Bounds on He₃⁴⁺ (equilateral triangle, R = 0.8 bohr) carried over from other molecules

Two electrons move in the continuum around fixed nuclei: He(1), He(2) and He(3) form an equilateral triangle of side R, where R = 0.8. In atomic units Ĥ = h₁ + h₂ + 1/r₁₂, with h = −∇²/2 − 2/r_He(1) − 2/r_He(2) − 2/r_He(3). Energies omit the nuclear repulsion, 3·4/0.8 = 15. The point group is D3h, with He(1) at (0.46, 0, 0), He(2) at (−0.23, 0.40, 0) and He(3) at (−0.23, −0.40, 0). How well do certified results for other charges and sizes bound the energy E of its lowest singlet and triplet, with no new integral?

Bounds are rounded outwards (lower ones down, upper ones up), with L/κ and its weighted sum rounded down. Percentages come from the printed numbers.

Let another molecule have the certified lower bound L, and fit on some of these centres when enlarged κ times. Scaling gives κT − ΣZ/r + 1/r₁₂ ≥ L/κ with its charges Z, where T is the kinetic energy. Averaging over equivalent placings shares those charges out. From a library of solved molecules of comparable charge and size, a linear program picks some, with weights w that use no more repulsion than Ĥ has (Σw ≤ 1), and leave a share t = 1 − Σwκ ≥ 0 of T. If charges totalling z are still missing, they and tT are bounded like a hydrogenic atom, which costs z²/t for singlets and 5z²/(8t) for triplets. Then E is at least Σ wL/κ less that cost. Each row names a molecule, its charges and the centres that it is put on, and κ is the first two centres' distance here over that in the molecule (rounded up if irrational).

singlets of diatomics | L | κ | Z at He(1) | L/κ | w
Li₂⁴⁺ (3, 3) on He(1), He(2) | −16.541 | 0.8/0.8 = 1 | 2 | −16.541 | 1
weighted sum |  | 1 | 2 | −16.5410 | 1

No charge is missing, so E ≥ −16.5410.

singlets of up to three centres | L | κ | Z at He(1) | L/κ | w
He₂H³⁺ (2, 2, 1) on He(1), He(2), He(3) | −11.020 | 0.8/0.8 = 1 | 5/3 | −11.020 | 1/3
He₂H³⁺ (2, 2, 1) on He(1), He(2), He(3) | −8.638 | 0.8/1.25 = 0.64 | 5/3 | −13.497 | 5/12
Li₃⁷⁺ (3, 3, 3) on He(1), He(2), He(3) | −34.335 | 0.8/0.5 = 1.6 | 3 | −21.460 | 0.25
weighted sum |  | 1 | 2 | −14.6621 | 1

No charge is missing, so E ≥ −14.6621. From above, the library's best singlet trial function for this shape, that of Li₃⁷⁺ (3, 3, 3) on He(1), He(2), He(3), with κ = 1.6, has T ≤ 14.731, 1/r₁₂ ≤ 2.302 and Σ1/r ≥ 5.707 at He(1)/He(2)/He(3), so E ≤ 14.731/1.6² + (2.302 − 6·5.707)/1.6 ≤ −14.208.

triplets of diatomics | L | κ | Z at He(1) | L/κ | w
Li₂⁴⁺ (3, 3) on He(1), He(2) | −14.232 | 0.8/0.8 = 1 | 2 | −14.232 | 1
weighted sum |  | 1 | 2 | −14.2320 | 1

No charge is missing, so E ≥ −14.2320.

triplets of up to three centres | L | κ | Z at He(1) | L/κ | w
Li₃⁷⁺ (3, 3, 3) on He(1), He(2), He(3) | −27.222 | 0.8/0.5 = 1.6 | 3 | −17.014 | 5/9
Li₃⁷⁺ (3, 3, 3) on He(1), He(2), He(3) | −22.335 | 0.8/0.8 = 1 | 3 | −22.335 | 1/9
weighted sum |  | 1 | 2 | −11.9339 | 2/3

No charge is missing, so E ≥ −11.9339. From above, the library's best triplet trial function for this shape, that of Li₃⁷⁺ (3, 3, 3) on He(1), He(2), He(3), with κ = 1.6, has T ≤ 16.567, 1/r₁₂ ≤ 1.456 and Σ1/r ≥ 5.027 at He(1)/He(2)/He(3), so E ≤ 16.567/1.6² + (1.456 − 6·5.027)/1.6 ≤ −11.469.

Solving this system directly shows the losses. In brackets is each bound's distance from the direct upper bound, relative to the ionization energy (the ion's ground energy, from a separate trial function, less this level's upper bound: −7.861 + 14.220 = 6.359 for ¹A₁′, −7.861 + 11.481 = 3.620 for ³E′):

spin | direct enclosure | direct, without electron repulsion | carried lower bounds | carried upper bound
singlet | [−14.22013570, −14.22013253] | −15.724 (24%) | −16.5410 (36%), −14.6621 (7.0%) | −14.208 (0.19%)
triplet | [−11.481578, −11.481469] | −12.438 (26%) | −14.2320 (76%), −11.9339 (12%) | −11.469 (0.34%)

The carried bounds alone put the triplet at least 2.2741 above the singlet.